Josephson-coupled rotors on a graph of six sites and seven bonds

Each site has an angle θᵢ of period 2π, with Lᵢ = −i∂/∂θᵢ and θᵢⱼ = θᵢ − θⱼ. Enclose the lowest eigenvalue E₀ of
  (a) H = 2L₁² + 2L₂² + 2L₃² + 2L₄² + L₅² + 2L₆² − 20 cos θ₁₂ − 40 cos θ₁₃ − 40 cos θ₂₃ − 20 cos θ₃₄ − 30 cos θ₃₅ − 30 cos θ₄₅ − 30 cos θ₅₆
  (b) H = L₁² + L₂² + L₃² + L₄² + 3L₅² + L₆² − 30 cos θ₁₂ − 30 cos θ₁₃ − 30 cos θ₂₃ − 30 cos θ₃₄ − 16 cos θ₃₅ − 12 cos θ₄₅ − 12 cos θ₅₆
  (c) H = L₁² + L₂² + L₃² + L₄² + L₅² + L₆² − 6 cos θ₁₂ − 30 cos θ₁₃ − 30 cos θ₂₃ − 12 cos θ₃₄ − 12 cos θ₃₅ − 12 cos θ₄₅ − 30 cos θ₅₆
  (d) H = L₁² + L₂² + L₃² + L₄² + 2L₅² + L₆² − 40 cos θ₁₂ − 60 cos θ₁₃ − 60 cos θ₂₃ − 20 cos θ₃₄ − 40 cos θ₃₅ − 40 cos θ₄₅ − 40 cos θ₅₆

Bounds are rounded outwards (lower ones down, upper ones up). Percentages come from the rounded numbers as printed.

(a) For positive ψ, the least value of Hψ/ψ is a lower bound (Barta). Take ln ψ = cos θ₁₂ + (3/2) cos θ₁₃ + (3/2) cos θ₂₃ + (1/2) cos θ₃₄ + cos θ₃₅ + (3/2) cos θ₄₅ + 2 cos θ₅₆. With aᵢⱼ for its coefficients and sᵢ = Σⱼ aᵢⱼ, Lᵢ²ψ/ψ = Σⱼ aᵢⱼ cos θᵢⱼ − (Σⱼ aᵢⱼ sin θᵢⱼ)², and by Cauchy–Schwarz the square is at most sᵢΣⱼ aᵢⱼ sin²θᵢⱼ. The sites have s = 5/2, 5/2, 9/2, 2, 9/2, 2. For H = Σ CᵢLᵢ² − Σ Jᵢⱼ cos θᵢⱼ, a bond with cosine c then contributes at least −aᵢⱼ(Cᵢsᵢ + Cⱼsⱼ)(1 − c²) − [Jᵢⱼ − aᵢⱼ(Cᵢ + Cⱼ)]c:
  1–2: −10(1 − c²) − 16c ≥ −82/5, at c = 4/5
  1–3, 2–3: −21(1 − c²) − 34c ≥ −730/21, at c = 17/21
  3–4: −(13/2)(1 − c²) − 18c ≥ −18, at c = 1
  3–5: −(27/2)(1 − c²) − 27c ≥ −27, at c = 1
  4–5: −(51/4)(1 − c²) − (51/2)c ≥ −51/2, at c = 1
  5–6: −17(1 − c²) − 24c ≥ −433/17, at c = 12/17
Adding the minima, E₀ ≥ −181.8944.

For an upper bound, take cos¹⁰(θ₁₃/2) cos¹⁰(θ₂₃/2) cos¹⁰(θ₃₅/2) cos¹⁰(θ₄₅/2) cos⁸(θ₅₆/2). These bonds form a tree, so their angles are independent. A power n has ⟨cos θ⟩ = n/(n + 1), and adds n²/(8n − 4) to ⟨L²⟩ at each end. A bond outside the tree has the product of these means along its path, as the sines average to 0. So ⟨H⟩ = 4·(25/19) + 4·(25/19) + 3·(25/19) + 3·(25/19) + 3·(16/15) − 20·(10/11)·(10/11) − 40·(10/11) − 40·(10/11) − 20·(10/11)·(10/11) − 30·(10/11) − 30·(10/11) − 30·(8/9) ≤ −165.3761.

Hence −181.8944 ≤ E₀ ≤ −165.3761, a gap of 37% of the trial energy's height above the classical minimum (210 − 165.3761 = 44.6239).

(b) Take ln ψ = 2 cos θ₁₂ + (3/2) cos θ₁₃ + (3/2) cos θ₂₃ + 2 cos θ₃₄ + (1/2) cos θ₃₅ + (1/2) cos θ₄₅ + cos θ₅₆. The sites have s = 7/2, 7/2, 11/2, 5/2, 2, 1. The bonds give
  1–2: −14(1 − c²) − 26c ≥ −365/14, at c = 13/14
  1–3, 2–3: −(27/2)(1 − c²) − 27c ≥ −27, at c = 1
  3–4: −16(1 − c²) − 26c ≥ −425/16, at c = 13/16
  3–5: −(23/4)(1 − c²) − 14c ≥ −14, at c = 1
  4–5: −(17/4)(1 − c²) − 10c ≥ −10, at c = 1
  5–6: −7(1 − c²) − 8c ≥ −65/7, at c = 4/7
Adding the minima, E₀ ≥ −139.9197.

For an upper bound, take cos¹⁴(θ₁₂/2) cos¹⁴(θ₁₃/2) cos¹²(θ₃₄/2) cos⁶(θ₃₅/2) cos⁴(θ₅₆/2). So ⟨H⟩ = 2·(49/27) + 2·(49/27) + 2·(36/23) + 4·(9/11) + 4·(4/7) − 30·(14/15) − 30·(14/15) − 30·(14/15)·(14/15) − 30·(12/13) − 16·(6/7) − 12·(12/13)·(6/7) − 12·(4/5) ≤ −126.6862.

Hence −139.9197 ≤ E₀ ≤ −126.6862, a gap of 40% of the trial energy's height above the classical minimum (160 − 126.6862 = 33.3138).

(c) Take ln ψ = (1/2) cos θ₁₂ + (3/2) cos θ₁₃ + 2 cos θ₂₃ + cos θ₃₄ + (1/2) cos θ₃₅ + cos θ₄₅ + (5/2) cos θ₅₆. The sites have s = 2, 5/2, 5, 2, 4, 5/2. The bonds give
  1–2: −(9/4)(1 − c²) − 5c ≥ −5, at c = 1
  1–3: −(21/2)(1 − c²) − 27c ≥ −27, at c = 1
  2–3: −15(1 − c²) − 26c ≥ −394/15, at c = 13/15
  3–4: −7(1 − c²) − 10c ≥ −74/7, at c = 5/7
  3–5: −(9/2)(1 − c²) − 11c ≥ −11, at c = 1
  4–5: −6(1 − c²) − 10c ≥ −61/6, at c = 5/6
  5–6: −(65/4)(1 − c²) − 25c ≥ −1345/52, at c = 10/13
Adding the minima, E₀ ≥ −115.8702.

For an upper bound, take cos¹⁰(θ₁₃/2) cos¹⁰(θ₂₃/2) cos⁸(θ₃₄/2) cos⁸(θ₃₅/2) cos¹⁰(θ₅₆/2). So ⟨H⟩ = 2·(25/19) + 2·(25/19) + 2·(16/15) + 2·(16/15) + 2·(25/19) − 6·(10/11)·(10/11) − 30·(10/11) − 30·(10/11) − 12·(8/9) − 12·(8/9) − 12·(8/9)·(8/9) − 30·(10/11) ≤ −105.4302.

Hence −115.8702 ≤ E₀ ≤ −105.4302, a gap of 39% of the trial energy's height above the classical minimum (132 − 105.4302 = 26.5698).

(d) Take ln ψ = 2 cos θ₁₂ + (5/2) cos θ₁₃ + (5/2) cos θ₂₃ + cos θ₃₄ + cos θ₃₅ + (3/2) cos θ₄₅ + 2 cos θ₅₆. The sites have s = 9/2, 9/2, 7, 5/2, 9/2, 2. The bonds give
  1–2: −18(1 − c²) − 36c ≥ −36, at c = 1
  1–3, 2–3: −(115/4)(1 − c²) − 55c ≥ −5065/92, at c = 22/23
  3–4: −(19/2)(1 − c²) − 18c ≥ −685/38, at c = 18/19
  3–5: −16(1 − c²) − 37c ≥ −37, at c = 1
  4–5: −(69/4)(1 − c²) − (71/2)c ≥ −71/2, at c = 1
  5–6: −22(1 − c²) − 34c ≥ −773/22, at c = 17/22
Adding the minima, E₀ ≥ −271.7714.

For an upper bound, take cos¹⁸(θ₁₃/2) cos¹⁸(θ₂₃/2) cos¹²(θ₃₅/2) cos¹²(θ₄₅/2) cos¹⁰(θ₅₆/2). So ⟨H⟩ = 2·(81/35) + 2·(81/35) + 3·(36/23) + 3·(36/23) + 3·(25/19) − 40·(18/19)·(18/19) − 60·(18/19) − 60·(18/19) − 20·(12/13)·(12/13) − 40·(12/13) − 40·(12/13) − 40·(10/11) ≤ −254.2398.

Hence −271.7714 ≤ E₀ ≤ −254.2398, a gap of 38% of the trial energy's height above the classical minimum (300 − 254.2398 = 45.7602).